Contact forces on a line: energy bounds for ABCD with masses 2 : 4 : 2 : 1

Particles on a continuous line, at zero total momentum, have H = Σpᵢ²/2mᵢ − Σgᵢⱼ δ(xᵢ − xⱼ), with ħ = 1, masses m_A = 2, m_B = 4, m_C = 2 and m_D = 1, and couplings g_AB = 3, g_AC = 0, g_AD = 2, g_BC = 3, g_BD = 2 and g_CD = 1. Bound the bottom E of the spectrum of ABCD, and test its stability.

Bounds given as decimals are rounded outwards (lower ones down, upper ones up), and decimal values of ε down. Percentages come from the printed numbers.

Pairs. If the kinetic energy is shared out as Σaᵢⱼpᵢⱼ², with pᵢⱼ conjugate to xᵢ − xⱼ, each attractive pair contributes at least −g²/4a. With μ the reduced mass, the naive a = 1/(6μ) drops the pairs' overall motion, and Hall and Post's a = (mᵢ + mⱼ)/(2μΣm) does not. Their optimized version also mixes spectators' momenta into each pᵢⱼ (particles are numbered alphabetically). Percentages are gaps to the best upper bound, relative to its size.
The attractive pairs AB, AD, BC, BD and CD get a = (1/8, 1/4, 1/8, 5/24, 1/4) and E ≥ −18 − 4 − 18 − 24/5 − 1 = −229/5 (137%), or a = (1/4, 1/4, 1/4, 25/72, 1/4) and E ≥ −9 − 4 − 9 − 72/25 − 1 = −647/25 (34%). With p₁₂ = (p₁ − p₂)/2 − (4/13)p₃ − (2/13)p₄, p₁₄ = (p₁ − p₄)/2 + (13/60)p₂ + (11/60)p₃, p₂₃ = (p₂ − p₃)/2 + (9/28)p₁ + (1/4)p₄, p₂₄ = (p₂ − p₄)/2 + (17/52)p₁ + (19/52)p₃ and p₃₄ = (p₃ − p₄)/2 + (4/33)p₁ + (2/11)p₂, the shares can be a = (0.32736, 0.32611, 0.34066, 0.32520, 0.15440), rounded down, and E ≥ −21.24 (10%).

Orderings. Cut space into the orderings of the particles, and split each contact's g into shares y and y′ for the two orderings that meet there. In one ordering, give the particles numbers u that step up by y from left to right. Completing the squares |∂ᵢΨ + 2mᵢuᵢΨ|², with Σmu shifted to 0, absorbs those shares and leaves the energy ε = −2[Σmu² − (Σmu)²/Σm], so E ≥ min ε. One choice is y = g/2. Another is Barta's, 2mᵢuᵢ = −∂ᵢ ln ψ for ψ = exp(−Σκᵢⱼ|xᵢ − xⱼ|) with κ = μg, and then ε is ψ's local energy. Mirror images are counted together.
Here κ = 4 (AB), 0 (AC), 4/3 (AD), 4 (BC), 8/5 (BD) and 2/3 (CD).
ordering | ε for y = g/2 | 2mu from ψ | its ε
ABCD | −226/9 | −16/3, −8/5, 10/3, 18/5 | −751/45
ABDC | −178/9 | −16/3, −8/5, 34/15, 14/3 | −139/9
ACBD | −130/9 | −16/3, −14/3, 32/5, 18/5 | −1087/45
ACDB | −82/9 | −16/3, −14/3, 2/5, 48/5 | −1087/45
ADBC | −235/9 | −16/3, −14/15, 8/5, 14/3 | −599/45
ADCB | −235/9 | −16/3, −14/15, −10/3, 48/5 | −983/45
BACD | −106/9 | −48/5, 8/3, 10/3, 18/5 | −203/9
BADC | −253/9 | −48/5, 8/3, 34/15, 14/3 | −959/45
BCAD | −130/9 | −48/5, 10/3, 8/3, 18/5 | −203/9
BDAC | −16 | −48/5, −2/5, 16/3, 14/3 | −1087/45
CABD | −130/9 | −14/3, −16/3, 32/5, 18/5 | −1087/45
CBAD | −262/9 | −14/3, −8/5, 8/3, 18/5 | −631/45
Halving is limited by CBAD, where u = (0, 3/2, 3, 4) and E ≥ −2[43 − 16²/9] = −262/9 (51%). Barta's choice is limited by ACBD, and gives E ≥ −1087/45 (25%).

Best shares. Maximizing min ε, with y + y′ ≥ g at each contact, is a convex problem, whose solution is rounded here. The last column compares its multipliers with the orderings' probabilities in the best one-term trial state, each rounded so that they add up to 1.
ordering | y | ε | probability
ABCD | 1.249, 1.235, 0.756 | −19.42 | 0.122 / 0.126
ABDC | 1.41, 1.241, 0.244 | −19.43 | 0.081 / 0.089
ACBD | 0.093, 1.765, 0.974 | −19.43 | 0.104 / 0.095
ACDB | 0.146, 1.101, 1.026 | −19.42 | 0.040 / 0.037
ADBC | 0.996, 0.759, 1.284 | −19.43 | 0.082 / 0.095
ADCB | 0.872, −0.101, 1.716 | −19.43 | 0.055 / 0.053
BACD | 1.751, 0.1, 0.952 | −19.43 | 0.081 / 0.076
BADC | 1.59, 0.688, 0.048 | −19.42 | 0.057 / 0.054
BCAD | 1.821, −0.1, 1.128 | −19.42 | 0.086 / 0.082
BDAC | 0.96, 1.312, −0.146 | −19.42 | 0.045 / 0.041
CABD | −0.093, 1.833, 1.04 | −19.43 | 0.114 / 0.104
CBAD | 1.179, 1.167, 1.004 | −19.41 | 0.133 / 0.148
So E ≥ −19.43 (0.67%, 0.09 s).

Upper bounds. The state exp(−Σ c × gap between neighbours) is continuous if each rate c depends only on the two groups that the gap separates, and an ordering then has weight Π1/c, as does its mirror image.
Barta's ψ has c = 16/3 (A|BCD), 48/5 (B|ACD), 14/3 (C|ABD), 18/5 (D|ABC), 104/15 (AB|CD), 10 (AC|BD) and 94/15 (AD|BC), and the weighted mean of its ε gives E ≤ −19.08. Rates (5.6, 9.2, 5.1, 3.6, 7.2, 9.5, 6.7) give −19.23, and a sum of six such terms gives −19.30 (4.6 s).

Result. The same method bounds the fragments, whose energies are the break-up thresholds. For the whole cluster, −19.43 ≤ E ≤ −19.30. The thresholds obey E(ABC) ≥ −12.36, E(ABD) ≥ −11.11, E(BCD) ≥ −9.13 and E(BC) + E(AD) ≥ −7.34, and the rest are no lower than the last, so ABCD is stable by at least 6.9.